Bounds on the spin states of ions of spin 1 and 3/2 bridged by a radical ligand

The cluster has six orbitals and six electrons, with model parameters in eV:
- ion A: orbitals d₁ and d₂ at ε = −4.9; U = 4, J = 0.8
- ligand L: orbital π at ε = −0.5; U = 3
- ion B: orbitals d₁, d₂ and d₃ at ε = −7.3; U = 4, J = 0.8
Each atom has Σ εᵢnᵢ + U Σ nᵢ↑nᵢ↓, plus Kanamori's (U − 5J/2)nᵢnⱼ − 2J Sᵢ·Sⱼ + J(c†ᵢ↑c†ᵢ↓cⱼ↓cⱼ↑ + h.c.) for each pair of its orbitals. The hopping −t Σσ (c†ᵢσ cⱼσ + h.c.) has t = 0.3 for A(d₁)–L(π), B(d₁)–L(π) and A(d₁)–B(d₁).

E(S) is this finite model's lowest energy with total spin S, measured from −25.8 eV, the rounded minimum without hopping. Which spin is lowest, and how much of the Hilbert space does a proof need?

Bounds are rounded outwards (lower ones down, upper ones up, after a tiny safety margin that can shift even round values). Unless stated otherwise, differences and percentages come from the printed numbers.

Write n(s) for an atom with n electrons and spin s. The atomic multiplets used below are
- A: 1(1/2) at −4.9; 2(1) at −8.2; 2(0) at −6.6; 3(1/2) at −6.7
- L: 0(0) at 0; 1(1/2) at −0.5; 2(0) at 2
- B: 2(1) at −13; 2(0) at −11.4; 3(3/2) at −17.1; 3(1/2) at −14.7; 4(1) at −15.6; 4(0) at −14

Sort the states of spin S into classes by the multiplet on each atom. If a state's parts have lengths xₖ, then ⟨H⟩ ≥ Σ fₖxₖ² − 2Σ τₖₗxₖxₗ, where fₖ is class k's atomic energy and τₖₗ, for l < k, is the norm of the hopping between two classes. So this comparison matrix's lowest eigenvalue bounds E(S) from below. H also conserves the parity of the electron count in each of {A(d₁), L(π), B(d₁)}, A(d₂), B(d₂) and B(d₃), so each parity sector can have its own matrix, and E(S) is at least the least of their bounds. Numerically a lowest state lies in (odd, odd, odd, odd) for S = 0 and 2. There the matrix has 13 classes for S = 0 and nine classes for S = 2.

class | A L B | f | τ to earlier rows, S = 0 | τ to earlier rows, S = 2 | x² at the bound, S = 2 | true weight
1 | 2(1) 1(1/2) 3(3/2) | 0 | – | – | 0.907 | 0.931
2 | 2(0) 1(1/2) 3(3/2) | 1.6 | no such state | – | 0.002 | 0.001
3 | 2(1) 0(0) 4(1) | 2 | 0.346 to 1 | 0.346 to 1 | 0.035 | 0.029
4 | 3(1/2) 0(0) 3(3/2) | 2 | no such state | 0.367 to 1, 0.212 to 2, 0.300 to 3 | 0.038 | 0.033
5 | 2(1) 1(1/2) 3(1/2) | 2.4 | 0.245 to 3 | 0.245 to 3 | 0.001 | 0.0004
6 | 2(0) 1(1/2) 3(1/2) | 4 | – | no such state | – | –
7 | 3(1/2) 0(0) 3(1/2) | 4.4 | 0.300 to 3, 0.367 to 5, 0.212 to 6 | no such state | – | –
8 | 1(1/2) 1(1/2) 4(1) | 4.8 | 0.346 to 1, 0.300 to 3, 0.122 to 5, 0.212 to 6 | 0.274 to 1, 0.212 to 2, 0.300 to 3, 0.245 to 5 | 0.005 | 0.0005
9 | 2(0) 0(0) 4(0) | 5.2 | 0.424 to 6, 0.300 to 7 | no such state | – | –
10 | 3(1/2) 1(1/2) 2(1) | 5.6 | 0.346 to 1, 0.122 to 5, 0.212 to 6, 0.300 to 7 | 0.274 to 1, 0.212 to 2, 0.300 to 4, 0.245 to 5 | 0.004 | 0.00003
11 | 1(1/2) 2(0) 3(3/2) | 5.8 | no such state | 0.367 to 1, 0.212 to 2, 0.300 to 8 | 0.005 | 0.003
12 | 1(1/2) 1(1/2) 4(0) | 6.4 | 0.367 to 5, 0.212 to 6, 0.300 to 9 | no such state | – | –
13 | 2(1) 2(0) 2(1) | 6.6 | 0.346 to 1, 0.245 to 5, 0.300 to 10 | 0.346 to 1, 0.245 to 5, 0.300 to 10, 0.300 to 11 | 0.003 | 0.002
14 | 3(1/2) 1(1/2) 2(0) | 7.2 | 0.367 to 5, 0.212 to 6, 0.300 to 7 | no such state | – | –
15 | 1(1/2) 2(0) 3(1/2) | 8.2 | 0.367 to 5, 0.212 to 6, 0.300 to 8, 0.300 to 12, 0.300 to 13 | no such state | – | –
16 | 2(0) 2(0) 2(0) | 9.8 | 0.424 to 6, 0.300 to 14, 0.300 to 15 | no such state | – | –

With their entries unrounded, the matrices' lowest eigenvalues are at least −0.1335 and −0.2269. Next, keep all states below a cut in f. Alone they give an upper bound. Keeping their coupling to the rest, whose own block is replaced by floors from its comparison matrix, gives a lower bound. For S = 2 the cuts keep 2, 14, 32 and 35 of 35 states. The last row is a verified diagonalization, and the others took 0.8 s in all.

method | E(0) | E(1) | E(2) | E(3)
classes by charge alone | ≥ −0.2878 | ≥ −0.3613 | ≥ −0.3301 | ≥ −0.0001
classes by multiplet | ≥ −0.1376 | ≥ −0.2533 | ≥ −0.2304 | ≥ −0.0001
classes by multiplet and parity | ≥ −0.1335 | ≥ −0.2422 | ≥ −0.2269 | ≥ −0.0001
cut at 1 eV | [−0.134, 0.001] | [−0.243, 0.001] | [−0.227, 0.001] | [−0.0001, 0.0001]
cut at 3 eV | [−0.1334, −0.0589] | [−0.1903, −0.0948] | [−0.1599, −0.1212] | [−0.0001, 0.0001]
cut at 6 eV | [−0.1176, −0.0978] | [−0.1491, −0.1409] | [−0.1555, −0.1437] | [−0.0001, 0.0001]
cut at 10 eV | [−0.1176, −0.1175] | [−0.1491, −0.1490] | [−0.1555, −0.1554] | [−0.0001, 0.0001]
all states | [−0.11755, −0.11754] | [−0.14906, −0.14905] | [−0.15541, −0.15540] | [−0.00001, 0.00001]

For S = 2 the multiplet bound in the sector shown misses the last row's upper end by 0.0715 eV, or 46% of |E(2)|, which measures the gain from hopping. Making the true state's couplings between classes all negative accounts for 8% of the unrounded slack; that part is interference around loops of classes. The ground state is a quintet, and the triplet is 6.34 to 6.36 meV higher. Given its upper bound, the rows down to the cut at 6 eV already exclude the other spins shown. Comparing the bounds by multiplet and parity with each other would wrongly favour S = 1.

With every hopping scaled, the bound by multiplet and parity and a numerical eigenvector give these brackets.

factor | E(0) | E(1) | E(2) | E(3) | width/|E(2)|
0.25 | [−0.00794, −0.00769] | [−0.0140, −0.0094] | [−0.0130, −0.0092] | [−0.00001, 0.00001] | 41%
0.5 | [−0.0323, −0.0303] | [−0.058, −0.037] | [−0.054, −0.037] | [−0.00001, 0.00001] | 46%
1.5 | [−0.310, −0.255] | [−0.563, −0.327] | [−0.519, −0.350] | [−0.00001, 0.00001] | 48%
2 | [−0.565, −0.437] | [−1.014, −0.562] | [−0.907, −0.609] | [−0.00001, 0.00001] | 49%